Weighted cluster bounds for the extended Hubbard model of poly(1,4-fulvenylene vinylene)

An infinite chain of C8H6 units is modelled by one π orbital on each of the sites A, B, C, D, E, F, G, L (carbon). Each cell's bonds, with the far end's cell offset in brackets, are of six types:
  α: A–B, C–D, with t = 2.6
  β: E–F, with t = 2.6
  γ: G–L, with t = 2.6
  δ: A–E, D–E, with t = 2.2
  ζ: B–C, with t = 2.2
  θ: D–G, L–A(1), with t = 2.2
Coordination numbers are 3 for A, D and E, 2 for B, C, G and L, and 1 for F.

  H = Σ_bonds [−t T_ij + V q_i q_j] + Σ_sites (U/2) q_i²,

with T_ij = Σ_σ (c†_iσ c_jσ + h.c.) and q_i = n_i − 1. Here V = 5 and U = 11. Energies are in eV. There is n = 1 electron per site, and e is the ground-state energy per site. How well do clusters of 2 to 7 sites bound e from below?

Bounds are rounded outwards (lower ones down, upper ones up), and levels are rounded down unless marked “about”. Unless stated otherwise, gaps and percentages come from the printed numbers.

Single bonds. Sharing each site's terms equally among its bonds writes H as a sum of two-site operators h.
  α, 2 per cell (1 = A, 2 = B): h = −2.6 T_12 + 5 q_1 q_2 + (11/6) q_1² + 2.75 q_2². Its lowest level, with two electrons, is −5.4126.
  β, 1 per cell (1 = E, 2 = F): h = −2.6 T_12 + 5 q_1 q_2 + (11/6) q_1² + 5.5 q_2². Its lowest level, with two electrons, is −4.1627.
  γ, 1 per cell (1 = G, 2 = L): h = −2.6 T_12 + 5 q_1 q_2 + 2.75(q_1² + q_2²). Its lowest level, with two electrons, is −4.9561.
  δ, 2 per cell (1 = A, 2 = E): h = −2.2 T_12 + 5 q_1 q_2 + (11/6)(q_1² + q_2²). Its lowest level, with two electrons, is −2/3 − (2/15)√1114 ≥ −5.1169.
  ζ, 1 per cell (1 = B, 2 = C): h = −2.2 T_12 + 5 q_1 q_2 + 2.75(q_1² + q_2²). Its lowest level, with two electrons, is −4.1571.
  θ, 2 per cell (1 = D, 2 = G): h = −2.2 T_12 + 5 q_1 q_2 + (11/6) q_1² + 2.75 q_2². Its lowest level, with two electrons, is −4.6133.
The minima add, so e ≥ [2 × (−5.4126) − 4.1627 − 4.9561 + 2 × (−5.1169) − 4.1571 + 2 × (−4.6133)]/8 ≥ −5.4452.

Upper bounds come from trial states. Uncorrelated sites, filled at random so as to minimize just the on-site terms, have energy 0. A Hartree–Fock state (local spins up to 0.29, hardly any net spin) gives e ≤ −1.6002. Matrix-product states of bond dimension 16, 40 and 100 give e ≤ −1.8940, −1.9275 and −1.9320. A gap is the distance from a lower bound to −1.9320, relative to the energy 1.9320 gained over the uncorrelated sites.

Anderson's clusters. Averaging a ground state over the lattice's symmetries keeps its energy and gives equivalent terms equal means. The equivalent sites are A ~ D, B ~ C and G ~ L. So if a cluster operator h has the same total coefficient, for each type of term, as one cell of H − μ Σ q_i, then 8e = ⟨h⟩, which is at least the lowest level λ of h over all sectors of particle number and Sᶻ. Each bound has its own best μ, and a cluster's means refer to a mixture of the lowest states of h with the right density. Several clusters (I, II, …) may share h, and then their λ add. In equal sharing, each of them counts once for every symmetric copy that it has per cell. The table gives the lower bound on e when each total is shared equally, and when the shares are optimized. Sites are named by position, so B1 is site B of cell 1.
row | sites | shape | bonds | largest sector | equal weights | optimized | gap | seconds
(a) | A0 B0 E0; D0 G0 L0; A0 E0 F0; A0 B0 C0 | path; path; path; path | 1α 1δ; 1γ 1θ; 1β 1δ; 1α 1ζ | 9 | −3.3937 | −2.9654 | 53% | 0.4
(b) | A0 B0 C0; D0 G0 L0; A0 E0 F0 | path; path; path | 1α 1ζ; 1γ 1θ; 1β 1δ | 9 | −3.8517 | −3.3863 | 75% | 0.3
(c) | C0 D0 E0 G0; A0 D0 E0 F0; A0 B0 C0 D0; C0 D0 G0 L0 | star; star; path; path | 1α 1δ 1θ; 1β 2δ; 2α 1ζ; 1α 1γ 1θ | 36 | −2.9347 | −2.4103 | 25% | 1
(d) | C0 D0 E0 G0; A0 D0 E0 F0; A0 B0 C0 D0; D0 G0 L0 A1 | star; star; path; path | 1α 1δ 1θ; 1β 2δ; 2α 1ζ; 1γ 2θ | 36 | −2.8242 | −2.4087 | 25% | 0.8
(e) | C0 D0 E0 F0 G0; B0 C0 D0 G0 L0; A0 B0 C0 D0 E0 | tree; path; 5-ring | 1α 1β 1δ 1θ; 1α 1γ 1ζ 1θ; 2α 2δ 1ζ | 100 | −2.6149 | −2.3604 | 22% | 1
(f) | C0 D0 E0 G0 L0; A0 B0 C0 E0 F0; A0 B0 C0 D0 E0 | tree; path; 5-ring | 1α 1γ 1δ 1θ; 1α 1β 1δ 1ζ; 2α 2δ 1ζ | 100 | −2.6973 | −2.3775 | 23% | 2
(g) | C0 D0 E0 F0 G0 L0; A0 B0 C0 D0 E0 F0 | tree; 5-ring, one dangling site | 1α 1β 1γ 1δ 1θ; 2α 1β 2δ 1ζ | 400 | −2.4995 | −2.2372 | 16% | 2
(h) | B0 C0 D0 E0 G0 L0; A0 B0 C0 D0 E0 F0 | tree; 5-ring, one dangling site | 1α 1γ 1δ 1ζ 1θ; 2α 1β 2δ 1ζ | 400 | −2.6184 | −2.1922 | 13% | 2
(i) | B0 C0 D0 E0 F0 G0 L0; A0 B0 C0 D0 E0 F0 G0 | tree; 5-ring, two dangling sites | 1α 1β 1γ 1δ 1ζ 1θ; 2α 1β 2δ 1ζ 1θ | 1225 | −2.3935 | −2.1167 | 9.6% | 6
With equal weights (h) loses to some smaller cluster. Optimized, (e) with 5 sites beats every equal-weight row.

Number the sites as listed, from 1. Row (b) has bonds α 12, ζ 23 in I, γ 23, θ 12 in II and β 23, δ 12 in III. In its certificate, at μ = 0, h is the sum over rows of the coefficient times the average of the operators.
operators | equal share | mean at equal shares (uncertified) | optimized coefficient, rounded
q_i² on A and D, total 11:
  I: q_1² | 1/3 | 0.51 | 3.05
  II: q_1² | 1/3 | 0.51 | 3.35
  III: q_1² | 1/3 | 0.51 | 4.6
q_i² on B and C, total 11:
  I: q_2² | 1/2 | 0.52 | 10.01
  I: q_3² | 1/2 | 0.03 | 0.99
q_i² on G and L, total 11:
  II: q_2² | 1/2 | 0.52 | 9.87
  II: q_3² | 1/2 | 0.05 | 1.13
The terms that leave no choice add −5.2 T_12 − 2.2 T_23 + 10 q_1 q_2 + 5 q_2 q_3 on I; −2.6 T_23 − 4.4 T_12 + 5 q_2 q_3 + 10 q_1 q_2 on II; −2.6 T_23 − 4.4 T_12 + 5.5 q_2² + 5.5 q_3² + 5 q_2 q_3 + 10 q_1 q_2 on III.
With 0, 1, 2, … electrons the lowest levels are about 29.05, 1.89, −9.543, −9.542, −9.543, 1.89, 29.05 on I; 29.35, 2.70, −8.207, −8.204, −8.207, 2.70, 29.35 on II; 30.60, 7.34, −6.12, −9.342, −6.12, 7.34, 30.60 on III. The proved minima give e ≥ [−9.5426 − 8.2066 − 9.3424]/8 ≥ −3.3865. A separate certificate, not shown, has less rounded coefficients, and its own minima over all particle numbers give −3.3863. Equal weights let ⟨q_2²⟩ in I exceed ⟨q_3²⟩ in I by 0.49, and the optimum brings both to about 0.47.

Reweighting (b) gains 0.4654, or 24% of its gap at equal weights. By the unrounded bounds of separate runs, reweighting only q_i² gives over 99% of that gain and only q_i gives under 1%.

The gap 1.4543 of (b) splits among the terms of H by the difference of their uncertified means:
term | coefficient per site | mean in the bound | in the best trial state | part of the gap
T_ij on α bonds | −0.65 | 1.8465 | 1.5146 | 0.216
T_ij on β bonds | −0.325 | 0.4841 | 1.6124 | −0.367
T_ij on γ bonds | −0.325 | 0.7284 | 1.5789 | −0.276
T_ij on δ bonds | −0.55 | 1.9322 | 0.5214 | 0.776
T_ij on ζ bonds | −0.275 | 0.5571 | 0.6437 | −0.024
T_ij on θ bonds | −0.55 | 1.7681 | 0.6209 | 0.631
q_i² on A and D | 1.375 | 0.4813 | 0.3605 | −0.166
q_i² on B and C | 1.375 | 0.4680 | 0.3314 | −0.188
q_i² on E | 0.6875 | 0.4965 | 0.3389 | −0.108
q_i² on F | 0.6875 | 0.0500 | 0.2724 | 0.153
q_i² on G and L | 1.375 | 0.4637 | 0.3277 | −0.187
q_i q_j on α bonds | 1.25 | −0.4423 | −0.2469 | 0.244
q_i q_j on β bonds | 0.625 | −0.0326 | −0.2432 | −0.132
q_i q_j on γ bonds | 0.625 | −0.2086 | −0.2552 | −0.029
q_i q_j on δ bonds | 1.25 | −0.4638 | −0.0861 | 0.472
q_i q_j on ζ bonds | 0.625 | −0.1817 | −0.1034 | 0.049
q_i q_j on θ bonds | 1.25 | −0.4201 | −0.1080 | 0.390

Result: −2.1167 ≤ e ≤ −1.9320 eV, a gap of 9.6%. The lower bound comes from row (i), by a separate certificate that is not shown. The best mean-field energy found, −1.6002, is too high by 0.3318 to 0.5165.